Counting the levels of AlN¹⁹⁺ under −8 at R = 4

An electron in ℝ³ has H = −½Δ − 13/r_A − 7/r_B in atomic units, with A and B fixed 4 apart. How many states, not counting spin, lie below E = −8?

Intervals for energies are rounded outwards (lower ends down, upper ends up). The percentage comes from the printed numbers.

The united atom, of charge 20, has n < 5 there, or 1 + 4 + 9 + 16 = 30 states. Separate atoms, each shifted by the other charge over R, have 1 + 4 + 9 = 14 on A under −25/4 and 1 + 4 = 5 on B under −19/4. The classical phase space holds 20.9. None of this is a proof.

With ξ = (r_A+r_B)/4, η = (r_B−r_A)/4 and axial angular momentum ±m, 2r_Ar_B(H + 8) splits into
X = −∂(ξ²−1)∂ + m²/(ξ²−1) + 64(ξ²−1) − 80ξ and Y = −∂(1−η²)∂ + m²/(1−η²) + 64(1−η²) − 24η.
Its positive prefactor keeps the number of negative directions, so each pair of eigenvalues with αᵢ + βⱼ < 0 is one level under −8, whose united-atom name has l = j+m and n = i+l+1. On Laguerre and Legendre series X and Y are diagonal plus squares. Dropping all squares gives αᵢ ≥ 16(2i+m+1) − m²/4 − 100 and βⱼ ≥ l(l+1) − 24. Keeping the squares among the first N and L coefficients raises these floors, and setting the other coefficients to zero gives ceilings. That brackets the number of levels at each m:
N | L | m=0 | m=1 | m=2 | m≥3 | states | time
0 | 0 | 0–29 | 0–20 | 0–14 | 0–12 | 0–121 | 1 ms
2 | 3 | 4–26 | 3–15 | 1–7 | 0–5 | 12–80 | 10 ms
3 | 5 | 9–19 | 4–9 | 1–4 | 0–1 | 19–47 | 10 ms
4 | 7 | 9–13 | 4–6 | 1–2 | 0 | 19–29 | 10 ms
5 | 9 | 9–11 | 4–5 | 1 | 0 | 19–23 | 20 ms
6 | 12 | 10 | 4 | 1 | 0 | 20 | 20 ms

Here are the eigenvalues, each certified to a unit in its last place, and the last β with which each α has a negative sum. All of them grow with m, so the first empty m ends the list.
m = 0: α = −68.62, −42.57, −11.86, 22.63, …; β = −7.51, 23.47, 37.24, 49.58, 59.95, 68.37, 78.34, …. −68.62 pairs up to 68.37 (1sσ to 6hσ); −42.57 pairs up to 37.24 (2sσ to 4dσ); −11.86 pairs up to −7.51 (3sσ).
m = 1: α = −56.8, −28.3, 4.4, …; β = 9.0, 37.8, 50.2, 60.6, …. −56.8 pairs up to 50.2 (2pπ to 4fπ); −28.3 pairs up to 9.0 (3pπ).
m = 2: α = −44.8, −13.9, …; β = 25.6, 51.9, …. −44.8 pairs up to 25.6 (3dδ).
m = 3: α = −32.5, …; β = 42.2, …. No sum is negative.
That makes exactly 10 + 2×(4 + 1) = 20 states.

Compared with the united atom, 5gσ and 6hσ have sunk below −8 while 4sσ, 4pσ, 4pπ, 4dπ, 4dδ, 4fδ and 4fφ have risen above −8. The last level in is 6hσ, in [−8.035, −8.034], and the first out is 5gπ, in [−7.555, −7.554]. Phase space was 4.5% too high.

At R = 2, X's last terms become 16(ξ²−1) − 40ξ, and Y's 16(1−η²) − 12η.
m = 0: α = −37.58, −26.86, −11.50, 7.22, …; β = −3.52, 11.41, 16.71, 21.71, 29.06, 38.73, …. −37.58 pairs up to 29.06 (1sσ to 5gσ); −26.86 pairs up to 21.71 (2sσ to 5fσ); −11.50 pairs up to 11.41 (3sσ, 4pσ).
m = 1: α = −33.9, −20.3, −3.0, …; β = 5.0, 17.4, 22.2, 29.4, 38.9, …. −33.9 pairs up to 29.4 (2pπ to 5gπ); −20.3 pairs up to 17.4 (3pπ, 4dπ).
m = 2: α = −29.61, −13.68, …; β = 13.72, 23.69, 30.24, …. −29.61 pairs up to 23.69 (3dδ, 4fδ).
m = 3: α = −24.9, −7.1, …; β = 22.7, 31.8, …. −24.9 pairs up to 22.7 (4fφ).
m = 4: α = −20.0, …; β = 32.4, …. No sum is negative.
That makes exactly 11 + 2×(6 + 2 + 1) = 29 states. From R = 4, the list gains 4fφ, 4fδ, 4dπ, 4pσ, 5gπ and 5fσ but loses 6hσ.

At R = 8, X's last terms become 256(ξ²−1) − 160ξ, and Y's 256(1−η²) − 48η.
m = 0: α = −132.3, −74.3, −12.0, 54.3, …; β = −15.5, 47.5, 77.4, 106.1, 133.7, …. −132.3 pairs up to 106.1 (1sσ to 4fσ); −74.3 pairs up to 47.5 (2sσ, 3pσ); −12.0 pairs up to −15.5 (3sσ).
m = 1: α = −104.4, −44.2, 20.2, …; β = 17.0, 77.9, 106.7, …. −104.4 pairs up to 77.9 (2pπ, 3dπ); −44.2 pairs up to 17.0 (3pπ).
m = 2: α = −76.4, −14.0, …; β = 49.5, 108.3, …. −76.4 pairs up to 49.5 (3dδ).
m = 3: α = −48.2, …; β = 82.1, …. No sum is negative.
That makes exactly 7 + 2×(3 + 1) = 15 states. From R = 4, the list loses 4fπ, 4dσ, 5gσ and 6hσ.